Finite-size gap criteria for a 6-state chain with a matrix-product ground state

On an infinite chain with the states |0⟩, |1⟩, |2⟩, |3⟩, |4⟩, |5⟩, Ω has amplitudes ⋯A(s₁)A(s₂)⋯, where
A(0) = [[0,0,0], [0,0,0], [2,0,0]]
A(1) = [[2,0,0], [0,1,0], [0,0,−1]]
A(2) = [[0,1,0], [0,0,−1], [0,0,0]]
A(3) = [[0,2,0], [0,0,2], [0,0,0]]
A(4) = [[0,0,0], [2,0,0], [0,3,0]]
A(5) = [[0,0,0], [1,0,0], [0,−1,0]]
In H = Σhᵢ, each h projects 2 adjacent sites on the kernel of their density matrix in Ω. Bound the bulk gap Δ.

All bounds are rounded outwards (lower ones down, upper ones up). The percentage width comes from the printed bounds, as does the percentage after “at least”, which is rounded down.

The entries of A(s₁)A(s₂) give the 2-site states that occur in Ω:
(1,1): 4|11⟩ + 2|24⟩ + |25⟩ + 4|34⟩ + 2|35⟩
(1,2): 2|12⟩ + 4|13⟩ + |21⟩ + 2|31⟩
(1,3): −|22⟩ + 2|23⟩ − 2|32⟩ + 4|33⟩
(2,1): 2|14⟩ + |15⟩ − 2|20⟩ + 4|30⟩ + 4|41⟩ + 2|51⟩
(2,2): |11⟩ − 3|24⟩ + |25⟩ + 6|34⟩ − 2|35⟩ + 2|42⟩ + 4|43⟩ + |52⟩ + 2|53⟩
(2,3): −|12⟩ + 2|13⟩ + |21⟩ − 2|31⟩
(3,1): 4|01⟩ − 2|10⟩ + 6|44⟩ + 3|45⟩ − 2|54⟩ − |55⟩
(3,2): 2|02⟩ + 4|03⟩ − 3|14⟩ + |15⟩ + 3|41⟩ − |51⟩
(3,3): |11⟩ − 3|42⟩ + 6|43⟩ + |52⟩ − 2|53⟩
They span 9 of 36 dimensions. Products of length 2 span all 3×3 matrices and 3 sites have exactly 9 zero-energy states. So on any longer stretch those differ only by their end indices, and Ω is the infinite chain's only one. The range of h is the orthogonal complement, spanned by these vectors:
|00⟩; |04⟩; |05⟩; |40⟩; |50⟩
|10⟩ − |54⟩; |01⟩ − |10⟩ − |44⟩; |01⟩ + |10⟩ + |54⟩; |01⟩ − |45⟩ + |55⟩; |10⟩ + |45⟩ + |55⟩
|02⟩ + |14⟩ − |51⟩; |02⟩ − |03⟩ − |14⟩ + |51⟩; |03⟩ − |20⟩ − |41⟩ + |51⟩; |14⟩ + |20⟩ − |30⟩ + |41⟩; |03⟩ + |20⟩ + |30⟩ − |41⟩ + |51⟩; |02⟩ − 2|15⟩ − |20⟩
|24⟩ − |35⟩ + |42⟩ + |52⟩ − |53⟩; |11⟩ − 2|25⟩ − |35⟩ − |52⟩; |11⟩ − |24⟩ + 2|25⟩ − |34⟩ + |42⟩ − |53⟩; |11⟩ − |24⟩ − |34⟩ + |35⟩ + |42⟩ + 2|52⟩; |24⟩ + 2|25⟩ − |34⟩ + |42⟩ + |43⟩ − |52⟩ + |53⟩; |11⟩ − 2|35⟩ − 2|42⟩ − |43⟩ + |52⟩ + |53⟩
2|12⟩ − |13⟩ + 2|21⟩ − |31⟩; 2|12⟩ + |13⟩ − 4|21⟩ − 2|31⟩
|23⟩ + |32⟩; |23⟩ − |32⟩ − |33⟩; 2|22⟩ + |23⟩

H² is H plus anticommutators, and only those of overlapping terms can be negative. Projectors obey {h₁,h₂} ≥ −c(h₁ + h₂), where c² is the largest eigenvalue x < 1 of h₁h₂. Its distinct blocks with such an x above 0:
On the 11 states connected to |001⟩ h₁ and h₂ have ranks 10 and 10; (1225x − 16)(x − 1)⁹ = 0; x = 16/1225
On the 26 states connected to |002⟩ h₁ and h₂ have ranks 22 and 22; x = 0.330
On the 39 states connected to |011⟩ h₁ and h₂ have ranks 31 and 31; x = 0.465
On the 42 states connected to |012⟩ h₁ and h₂ have ranks 30 and 30; x = 0.575
On the 37 states connected to |022⟩ h₁ and h₂ have ranks 25 and 25; x = 0.730
On the 30 states connected to |112⟩ h₁ and h₂ have ranks 20 and 20; x = 0.749
On the 12 states connected to |122⟩ h₁ and h₂ have ranks 7 and 7; x = 0.762
On the 8 states connected to |222⟩ h₁ and h₂ have ranks 6 and 6; (25x − 9)(x − 1)⁴ = 0; x = 9/25
So c ≤ 0.873: H² ≥ (1 − 2c)H has coefficient −0.746 and fails.

Finite-size criteria. Let εₘ be the least nonzero level of m consecutive terms. Here ε₃ ≥ 0.1194, so for weights wⱼ the translates of (Σwⱼhⱼ)² sum to at least ε₃(Σwⱼ)²H/3, by Cauchy–Schwarz. That sum counts the products of terms n apart with weight qₙ = Σwⱼwⱼ₊ₙ. Compared with q₁H², it lacks only products of commuting terms, which are ≥ 0, and h² = h bounds its excess.
Knabe's flat weights: w = (1, 1, 1), q = (3, 2, 1), so 2H² + H ≥ (3²/3)·0.1194H, which is empty unless ε₃ > 1/3.
Gosset and Mozgunov's j(m + 1 − j): w = (3, 4, 3), q = (34, 24, 9), so 24H² + 10H ≥ (10²/3)·0.1194H, which is empty unless ε₃ > 3/10.

The transfer map E(X) = ΣA(s)XA(s)ᵀ is [[4,5,0], [5,1,5], [4,10,1]] on X₁₁,X₂₂,X₃₃, [[2,3], [5,−1]] on X₁₂,X₂₃ (likewise transposed) and −2 on X₁₃ (likewise transposed). From (x + 2)²(x − 11)(x² + 5x − 11)(x² − x − 17)² = 0 its top eigenvalue is λ = 11, with left eigenvector L = diag(2, 2, 1) and right R = diag(5, 7, 9). The next in modulus is −6.65, so the correlation length is 1.99.

One site has density matrix [[20,0,0,0,0,0], [0,63,0,0,0,0], [0,0,32,−8,0,0], [0,0,−8,128,0,0], [0,0,0,0,103,−1], [0,0,0,0,−1,17]]/363. A single mode Σₓe^(ikx)(Oₓ − ⟨O⟩)Ω is orthogonal to Ω, so Δ is at most its energy f/S, where f and S are the Fourier sums over all x of ⟨O₀†HOₓ⟩ and of the connected Cₓ = ⟨O₀†Oₓ⟩. Cₓ and S come from unrounded values. The 9 best distinct bounds from the |s⟩⟨t|, with k the best multiple of π/2 or π/3 for each O:
O | ⟨O⟩ | C₀, C₁, C₂ | f | k | S | Δ ≤
|1⟩⟨0| | 0 | 20/363, −40/3993, 80/43923 | 0.0360 − 0.0117 cos k | π | 260/3267 | 0.600
|1⟩⟨5| | 0 | 17/363, 13/3993, 5/3993 | 0.03974 + 0.004858 cos k | 0 | 0.05779 | 0.772
|3⟩⟨1| | 0 | 21/121, 40/3993, 48/14641 | 0.14602 + 0.0081212 cos k | 0 | 0.20578 | 0.750
|3⟩⟨2| | −8/363 | 0.0877, −0.0185, 0.0155 | 0.0541 + 0.0113 cos k | π | 0.200 | 0.214
|3⟩⟨4| | 0 | 103/363, 112/1331, −0.0153 | 0.2455 + 0.1079 cos k | π/2 | 0.3134 | 0.784
|3⟩⟨5| | 0 | 17/363, −56/3993, 0.00255 | 0.0388 − 0.0177 cos k | π | 265/3267 | 0.697
|4⟩⟨0| | 0 | 20/363, 0, 0.00820 | 0.0474 − (16/25773) cos k | 0 | 0.0764 | 0.613
|4⟩⟨4| | 103/363 | 0.203, −0.0354, 76/11979 | 0.206 − 0.0313 cos k | π | 0.316 | 0.751
|4⟩⟨5| | −1/363 | 0.0468, −0.00752, 0.0110 | 0.03739 + 0.005455 cos k | π | 0.1134 | 0.282
Optimizing a plane wave of one tensor B that replaces the A's on 1, 2 sites (45, 270 parameters, 0.2 s) gives Δ ≤ 0.0741, 0.0650 at k = π.

The lower bounds from each length follow, but no length makes a finite-size criterion positive. A semidefinite program also finds a γ for which H² − γH splits into positive m-term pieces and positive distant products, so Δ ≥ γ.
m | largest matrix | εₘ ≥ | unknowns in the program | γ | seconds
2 | 42 | 0.1272 | 71 | fails (≈ −0.50) | 0.2
3 | 224 | 0.1194 | 3092 | 0.0326 | 17

So 0.0326 ≤ Δ ≤ 0.0650, a width of 50% of the upper bound. The level ε₃ exceeds Δ by at least 83%.